Casimir inequalities for the spin-(½, ½, 1, ½, ½) Heisenberg chain of bow ties

Each cell n ∈ ℤ has spins aₙ, bₙ, cₙ, dₙ and fₙ of lengths ½, ½, 1, ½ and ½ (ħ = 1), and

H = Σₙ [2 (aₙ·cₙ + bₙ·cₙ + cₙ·dₙ + cₙ·fₙ + aₙ·bₙ + dₙ·fₙ) + dₙ·aₙ₊₁ + fₙ·bₙ₊₁].

Bound the ground-state energy per cell, e, in exact rationals by adding angular momenta.

Bounds and percentage ranges are rounded outwards (lower ends down, upper ends up), but a fraction's decimal after ≈ is rounded to the nearest. The gap and percentages come from the printed bounds.

Averaged over n, let x = ⟨aₙ·cₙ + bₙ·cₙ + cₙ·dₙ + cₙ·fₙ⟩/4, y = ⟨aₙ·bₙ + dₙ·fₙ⟩/2 and z = ⟨dₙ·aₙ₊₁ + fₙ·bₙ₊₁⟩/2, so that e = 8x + 4y + 2z. A block here is two groups of spins, with one coupling inside each and one between them. The pairs in a group of total length A add up to [A(A + 1) − Σs(s + 1)]/2, and groups of lengths A ≥ B have a scalar product in [−B(A + 1), AB]. A block's lowest level, averaged over its images under the lattice's symmetries, is a linear inequality on the means, and a linear program combines these.

Single bonds give x ≥ −1, y ≥ −3/4 and z ≥ −3/4, so e ≥ −8 − 3 − 3/2 = −25/2 = −12.5.

Blocks of three spins:
- With a₁ + b₁ of length 0 or 1, c₁·(a₁ + b₁) + 2 a₁·b₁ is at least 0 − 3/2 = −3/2 or −2 + 1/2 = −3/2, so x + y ≥ −3/4 (the last optimum had −7/4).
- d₁·(c₁ + a₂) ≥ −½×(3/2 + 1), so x + z ≥ −5/4 (was −7/4).
Then e = 2x + 4(x + y) + 2(x + z) ≥ −2 − 3 − 5/2 = −15/2 = −7.5. An optimal point is x = −1, y = 1/4, z = −1/4.

Blocks of four spins:
- c₁·(a₁ + b₁ + d₁) ≥ −1×(3/2 + 1), so x ≥ −5/6 (was −1).
Then e = 2x + 4(x + y) + 2(x + z) ≥ −5/3 − 3 − 5/2 = −43/6 ≈ −7.1667. An optimal point is x = −5/6, y = 1/12, z = −5/12.

Blocks of five spins:
- c₁·(a₁ + b₁ + d₁ + f₁) ≥ −1×(2 + 1), so x ≥ −3/4 (was −5/6).
Then e = 2x + 4(x + y) + 2(x + z) ≥ −3/2 − 3 − 5/2 = −7. An optimal point is x = −3/4, y = 0, z = −1/2. Such blocks of six gain nothing in x, y and z alone.

Bring in the uncoupled p = ⟨dₙ·bₙ₊₁ + fₙ·aₙ₊₁⟩/2 and q = ⟨cₙ·aₙ₊₁ + cₙ·bₙ₊₁ + dₙ·cₙ₊₁ + fₙ·cₙ₊₁⟩/4, which must cancel in the end:
- With c₁ + f₁ + a₂ of length 0, 1 or 2, 4 d₁·(c₁ + f₁ + a₂) + c₁·f₁ + c₁·a₂ + f₁·a₂ is at least 0 − 7/4 = −7/4, −4 − 3/4 = −19/4 or −6 + 5/4 = −19/4, so 5x + 4y + 4z + p + q ≥ −19/4.
- With c₁ + f₁ of length ½ or 3/2, −3 a₂·(c₁ + f₁) + c₁·f₁ is at least −3/4 − 1 = −7/4 or −9/4 + 1/2 = −7/4, so x − 3p − 3q ≥ −7/4.
Then e = (10/3)x + 2(x + y) + (1/2)(5x + 4y + 4z + p + q) + (1/6)(x − 3p − 3q) ≥ −5/2 − 3/2 − 19/8 − 7/24 = −20/3 ≈ −6.6667. An optimal point is x = −3/4, y = 0, z = −1/3, p = 5/24, q = 1/8.

Bring in the uncoupled r = ⟨aₙ·fₙ + bₙ·dₙ⟩/2 and t = ⟨aₙ·dₙ + bₙ·fₙ⟩/2, which must cancel in the end:
- With a₁ + b₁ + d₁ + f₁ of length 0, 1 or 2, 2 c₁·(a₁ + b₁ + d₁ + f₁) + a₁·b₁ + a₁·d₁ + a₁·f₁ + b₁·d₁ + b₁·f₁ + d₁·f₁ is at least 0 − 3/2 = −3/2, −4 − 1/2 = −9/2 or −6 + 3/2 = −9/2, so 4x + y + r + t ≥ −9/4.
- With a₁ + b₁ of length 0 or 1, −2 d₁·(a₁ + b₁) + a₁·b₁ is at least 0 − 3/4 = −3/4 or −1 + 1/4 = −3/4, so y − 2r − 2t ≥ −3/4.
Then e = (1/2)(5x + 4y + 4z + p + q) + (4/3)(4x + y + r + t) + (1/6)(x − 3p − 3q) + (2/3)(y − 2r − 2t) ≥ −19/8 − 3 − 7/24 − 1/2 = −37/6 ≈ −6.1667. An optimal point is x = −12/17, y = 9/68, z = −107/204, p = −19/204, q = 15/34, r = 13/68, t = 1/4.

All two-group blocks of up to six among seven consecutive spins (ordered a₁, b₁, c₁, d₁, f₁, a₂, …), with 12 unknowns, stay at −37/6. The uncoupled p, q, r and t were picked with hindsight, by trying subsets of the means in this program's certificate.

From above, take products of blocks in which two groups at full length are coupled to their least total spin. The projection theorem gives the moments, and a bond between blocks has their product. Periods of 1 and 2 cells were searched.
- Single spins, repeated every two cells: point a₁, b₁, d₁, f₁, c₂ up and c₁, a₂, b₂, d₂, f₂ down. Then x = −1/2, y = 1/4 and z = −1/4, so e ≤ −7/2 = −3.5.
- Pairs, repeated every two cells: couple a₁ with b₁ to a singlet, so that ⟨a₁·b₁⟩ = −3/4; likewise d₂ with f₂; couple c₁ with f₁ to total spin ½, pointing up, so that ⟨c₁·f₁⟩ = −1, ⟨cᶻ₁⟩ = 2/3 and ⟨fᶻ₁⟩ = −1/6; likewise c₂ with b₂, pointing down; point a₂ up and d₁ down. Then x = (4×0 − 2×1 − 2×1/3)/8 = −1/3, y = (−2×3/4 + 2×1/12)/4 = −1/3 and z = (−1/4 + 2×0 − 1/36)/4 = −5/72, so e ≤ −149/36 ≈ −4.1389.
- Up to five spins, repeated every two cells: couple a₁ + b₁ + d₁ + f₁ (spin 2) with c₁ to total spin 1, pointing up, so that, for example, ⟨a₁·c₁⟩ = −3/4, ⟨aᶻ₁⟩ = 3/8 and ⟨cᶻ₁⟩ = −1/2; likewise a₂ + b₂ + d₂ + f₂ with c₂, pointing down. Then x = −3/4, y = 1/4 and z = −9/64, so e ≤ −169/32 ≈ −5.2813.

Numerically, weighted clusters of 11 spins certify e ≥ −5.738 (0.4 s for the best cluster tried), and a matrix-product state of bond dimension 32 certifies e ≤ −5.624 (2 s). The gap between the rational bounds −37/6 and −169/32 is 0.885, about 16% of |e| ≈ 5.624. By the numerical bounds, the rational lower bound's own error is 48 to 62% of that gap.

The matrix-product state has x = −0.6926, y = 0.1680, z = −0.3780, p = −0.1148, q = 0.3001, r = 0.1973 and t = 0.1973 (uncertified). Its excess over −37/6 is the sum of each inequality's slack times its multiplier:

inequality | slack | multiplier | product
5x + 4y + 4z + p + q ≥ −19/4 | 0.6323 | 1/2 | 0.3162
4x + y + r + t ≥ −9/4 | 0.0422 | 4/3 | 0.0563
x − 3p − 3q ≥ −7/4 | 0.5015 | 1/6 | 0.0836
y − 2r − 2t ≥ −3/4 | 0.1288 | 2/3 | 0.0859

These products, from the rounded means, add up to 0.5420.

With coupling J on the z bonds, e = 8x + 4y + 2Jz. Leaving out the uncoupled pairs, the inequalities above give:

J | optimal x, y, z | e ≥
0 to 2 | −3/4, 0, −1/2 | −6 − J
2 to 8 | −1/2, −1/4, −3/4 | −5 − (3/2)J